Delsarte–Yudin bounds for 110 particles on the sphere S⁵ with the long-range repulsion −√r

N = 110 classical particles lie on the unit sphere in ℝ⁶, and r is the chord between two. The energy E sums −√r over all 5995 pairs, and E₀ is its minimum.

Bounds are rounded outwards (lower ones down, upper ones up). Gaps come from the printed bounds.

With t = x·y = 1 − r²/2, a pair has f(t) = −(2 − 2t)^(1/4). The zonal polynomials of S⁵ are P₁ = t, P₂ = (6t² − 1)/5, P₃ = (8t³ − 3t)/5, P₄ = (80t⁴ − 48t² + 3)/35, P₅ = (24t⁵ − 20t³ + 3t)/7, P₆ = (112t⁶ − 120t⁴ + 30t² − 1)/21, P₇ = (128t⁷ − 168t⁵ + 60t³ − 5t)/15, … By the addition theorem, each structure factor S_k = 1 + (1/55) Σ_pairs P_k(t) is a sum of squares. For h = Σ c_k P_k,
E = 6050 c₀ − 55 h(1) + Σ_pairs (f − h) + 55 Σ_(k≥1) c_k S_k,
so E₀ ≥ 6050 c₀ − 55 h(1) if h ≤ f and c₁, c₂, … ≥ 0.

Where should h touch f? The uniform moments are ⟨t^j⟩ = 0, 1/6, 0, 1/16, 0, 1/32, 0, … If S₁ to S_m vanished, a particle's 109 partners would have Σ t^j = 110⟨t^j⟩ − 1 = −1, 52/3, −1, 47/8, −1, 39/16, −1, … up to j = m. Rule m, the Gauss or Radau quadrature for these sums, puts w partners at each root t of a polynomial. As f's derivatives are nonnegative, its Hermite interpolant there is an h ≤ f. Each has c_k ≥ 0, and proves E₀ ≥ 55 Σ w f. The last column is the rule's own 1 + Σ w P_(m+1)(t), which no real configuration can make negative. All entries are calculated from the unrounded t and w.
m | polynomial | t (w) | f(t) | lower bound | S_(m+1)
1 | 109t + 1 | −0.009 (109) | −1.192 | −7146 | −21
2 | (t + 1)(324t − 49) | −1 (15.19), 0.151 (93.81) | −1.414, −1.141 | −7070.9 | −22
3 | 309t² + 15t − 49 | −0.423 (52.44), 0.375 (56.56) | −1.299, −1.058 | −7035.95 | −7.0
4 | (t + 1)(392t² − 68t − 49) | −1 (3.7), −0.277 (61.48), 0.451 (43.82) | −1.414, −1.264, −1.024 | −7030.13 | −6.8
5 | 664t³ + 120t² − 219t − 15 | −0.641 (20.83), −0.067 (57.44), 0.527 (30.73) | −1.346, −1.209, −0.9863 | −7027.241 | −1.8
6 | (t + 1)(2720t³ + 24t² − 816t − 3) | −1 (0.96), −0.550 (27.01), −0.004 (53.47), 0.545 (27.56) | −1.414, −1.327, −1.190, −0.9766 | −7026.859 | 0.15
At m = 7, 1320t⁴ + 1400t³ − 372t² − 420t − 3 has a root outside (−1, 1). Rule 6 has S₈ = 5.6, S₉ = −0.082, S₁₀ = −0.49, S₁₁ = 0.094, S₁₂ = 2.5.

For an explicit h of degree 6, round the nodes to −1, −0.55, −0.55, 0, 0, 0.55, 0.55 (doubled where h is tangent). Calculated unrounded and shown to 7 decimals, f's divided differences are
order 0: −1.4142136, −1.3269068, −1.3269068, −1.1892071, −1.1892071, −0.9740037, −0.9740037
order 1: 0.194015, 0.2140172, 0.2503631, 0.2973018, 0.3912789, 0.5411132
order 2: 0.0444494, 0.0660834, 0.0853431, 0.1708674, 0.2724261
order 3: 0.021634, 0.0350176, 0.0777494, 0.1846521
order 4: 0.0133837, 0.038847, 0.0971843
order 5: 0.016428, 0.0530339
order 6: 0.0236167
h = −1.4142136 + 0.194015(t + 1) + 0.0444494(t + 1)(t + 0.55) + 0.021634(t + 1)(t + 0.55)² + 0.0133837(t + 1)(t + 0.55)²t + 0.016428(t + 1)(t + 0.55)²t² + 0.0236167(t + 1)(t + 0.55)²t²(t − 0.55)
= −1.1892071 + 0.2973018t + 0.1096916t² + 0.0617066t³ + 0.0537276t⁴ + 0.0530339t⁵ + 0.0236167t⁶
= −1.1668292 + 0.3303856 P₁ + 0.1256537 P₂ + 0.0661885 P₃ + 0.0345761 P₄ + 0.0154682 P₅ + 0.0044281 P₆.
Here f − h = (t + 1)(t + 0.55)²t²(t − 0.55)² f⁽⁷⁾(ξ)/5040 ≥ 0, h(1) = −0.590129 and E₀ ≥ −7026.86.

Rule 6 violates S₉ ≥ 0. Linear programs go further, with h ≤ f proved in interval arithmetic.
degree | k > 6 held at S_k ≈ 0 | nearest shells t (w) with w ≥ 0.01, uncertified | lower bound | next S_k ≤ −0.002 (k ≤ 22) | seconds
9 | 9 | −0.549 (27.03), −0.003 (53.43), 0.545 (27.54) | −7026.858 | S₁₀ = −0.58 | 0.06
10 | 10 | −0.255 (8.96), 0.018 (48.33), 0.547 (27.09) | −7026.835 | S₁₁ = −0.13 | 0.06
11 | 9, 10, 11 | −0.201 (11.44), 0.026 (45.37), 0.548 (27) | −7026.832 | S₁₅ = −0.14 | 0.04
15 | 9, 10, 11, 15 | −0.133 (14.99), 0.037 (40.3), 0.548 (26.94) | −7026.830 | – | 0.04

The best of 196 numerical descents has, numerically, 18 kinds of site, with t from −1 to 0.648. Its verified energy gives −7026.830 ≤ E₀ ≤ −7026.622. Random positions average −6991.60, so the correlation energy (the amount that the upper bound saves) is 35.02. Relative to the correlation energy, the gap is 341% at degree 1, 126% at 2, 27% at 3, 10% at 4, 1.8% at 5, 0.68% at 6, 0.67% at 9, 0.61% at 10, 0.60% at 11 and 0.59% at 15.

Of the remaining gap of 0.208, Σ (f − h) supplies 53.6% (all shares are uncertified, and from unrounded values). Here the trial's pairs are assigned to the relaxed optimum's nearest shell in t:
r | partners, relaxed | partners, trial | share of gap
0.951 | 26.9 | 27.8 | 45.9%
1.388 | 40.3 | 39.27 | 3.3%
1.505 | 15.0 | 14.18 | 0.1%
1.704 | 4.47 | 11.51 | 0.1%
1.776 | 21.4 | 15.38 | 2.1%
1.999 | 0.89 | 0.85 | 2.1%
The S_k supply 46.4%, with 5.0% from those that the next table leaves out. Forbidding P_k at degree 15 adds the last column to the relative gap. A 0 means zero within the solvers' tolerance.
k | c_k | relaxed S_k | trial S_k | share of gap | loss
1 | 0.330 | 0 | 4.1×10⁻⁹ | under 0.1% | 2500%
2 | 0.125 | 0 | 5.6×10⁻⁵ | 0.2% | 285%
4 | 0.0339 | 0 | 0.0035 | 3.1% | 23%
5 | 0.0150 | 0 | 0.0079 | 3.2% | 7.6%
6 | 0.00421 | 0 | 0.16 | 18.0% | 0.80%
7 | 0 | 0.42 | 1.1 | 0% | 0
8 | 0 | 5.1 | 3.6 | 0% | 0
9 | 0.000446 | 0 | 0.39 | 4.6% | 0.0026%
10 | 0.00112 | 0 | 0.20 | 6.0% | 0.080%
15 | 0.000257 | 0 | 0.92 | 6.3% | 0.0048%

No slack term can exceed the gap, so a ground state has every r ≥ 0.15 (by interval bounds on the last f − h; the trial's least is 0.839) and S₁ ≤ 0.208/(55c₁) ≤ 0.012, or |Σx| ≤ 1.2.